The best order of 6 unequal ions on a ring

6 classical particles move on a circle of radius 1: 1 of kind A (charge q = 1), 3 of kind B (charge q = 3), 1 of kind C (charge q = 4) and 1 of kind D (charge q = 6). A pair at chord distance r adds qq′/r. Find the order in the ground state, and enclose its energy E₀.

Bounds, including the cost of other orders, are rounded outwards (lower ones down, upper ones up), and the closest rival's energy down and its slack up. Percentages come from the printed bounds.

Clusters first. Each pair is best off diametrically opposite, which gives AB 3 × 1.5, AC 1 × 2, AD 1 × 3, BB 3 × 4.5, BC 3 × 6, BD 3 × 9, CD 1 × 12. So E₀ ≥ 80. The sum of a triple's three such pair energies has the minimum (certified as below) ABB 8.437 (×3), ABC 10.611 (×3), ABD 14.895 (×3), ACD 18.665 (×1), BBB 15.588 (×1), BBC 19.019 (×3), BBD 25.733 (×3), BCD 30.938 (×3). Each pair lies in 4 triples, and dividing the total by 4 gives E₀ ≥ 90.78. The 15 clusters of 4, divided by 6, give 99.42. The 6 clusters of 5, divided by 4, give 106.69.

In a fixed cyclic order a pair's angle θ stays between 0 and 2π, and with r = 2 sin(θ/2) its energy has a second derivative of at least (1/8)qq′. Under shifts δ with Σqδ = 0, the pairs' Taylor terms ½ × (1/8)qq′(δ − δ′)² add up to (5/4)Σqδ², as Σq = 20. So trial angles with net torques G (per radian) bound their whole order by E ≥ E_trial − Σ (1/5)G²/q. Take ACBBBD at 0, 48.5, 112.2, 169.8, 227.8, 302.7 degrees. For each later particle, a row gives the distance, the pair energy and the torque on that particle, each calculated from the angles.
A₁ | 0.821, 4.869511, 5.405 | 1.66, 1.807202, 0.607 | 1.992, 1.505962, 0.067 | 1.829, 1.640682, −0.364 | 0.959, 6.257067, −5.726
C₂ | 1.055, 11.370156, 9.151 | 1.743, 6.883561, 1.935 | 2, 6.000112, 0.018 | 1.595, 15.045439, −5.689
B₃ | 0.964, 9.340873, 8.495 | 1.692, 5.317935, 1.674 | 1.992, 9.037915, −0.415
B₄ | 0.97, 9.281994, 8.373 | 1.833, 9.817699, 2.14
B₅ | 1.216, 14.800955, 9.662
particle | G | slack
A₁ | 0.011 | 2.4×10⁻⁵
C₂ | −0.01 | 5.0×10⁻⁶
B₃ | 0.004 | 1.1×10⁻⁶
B₄ | −0.016 | 1.7×10⁻⁵
B₅ | 0.039 | 0.00010
D₆ | −0.028 | 2.6×10⁻⁵
The rows' pair energies sum to 16.080424 + 39.299268 + 23.696723 + 19.099693 + 14.800955. The minimum for ACBBBD is therefore in [112.97688, 112.97707].

trial for ACBBBD | lower | upper | gap/E₀
equal spacing | 106.2 | 114.4 | 7.3%
equilibrium rounded to 5° | 112.38 | 113.08 | 0.62%
equilibrium rounded to 1° | 112.968 | 112.980 | 0.011%
equilibrium rounded to 0.1° | 112.97688 | 112.97707 | 0.00017%
Measured from the final upper bound, the cluster bounds leave 29%, 20%, 12% and 5.6%.

The closest rival, ABCBBD, taken at 0, 42.7, 106.4, 170.3, 228.6, 303.4, has the torques −0.021, 0.018, 0.01, −0.022, −0.004, 0.019, so it can't go below its energy less its slack, 112.9894 − 0.0002 = 112.9892. Certifying all 10 orders (up to rotation and reflection) at their equilibria, in interval arithmetic, took 0.02 s.
rank | order | spacings, each to the nearest degree | E, at least
1 | ACBBBD | 48, 64, 58, 58, 75, 57 | 112.97703
2 | ABCBBD | 43, 64, 64, 58, 75, 57 | 112.9893
3 | ABBCBD | 43, 57, 64, 65, 75, 56 | 113.0039
4 | ABDBBC | 42, 75, 75, 58, 64, 47 | 113.0726
5 | ABBBCD | 42, 57, 58, 64, 82, 56 | 113.079
6 | ABBDBC | 41, 58, 75, 75, 64, 47 | 113.099
7 | ABCBDB | 41, 63, 65, 75, 74, 41 | 113.134
8 | ABBBDC | 41, 57, 58, 75, 82, 47 | 113.165
9 | ABBCDB | 41, 57, 64, 82, 74, 41 | 113.218
10 | ABBDCB | 41, 57, 75, 82, 64, 41 | 113.231
The first equilibrium's energy is at most 112.97704. So 112.97703 ≤ E₀ ≤ 112.97704, and the ground state is ACBBBD. Any inequivalent order costs at least 0.012 more, about 0.011% of E₀.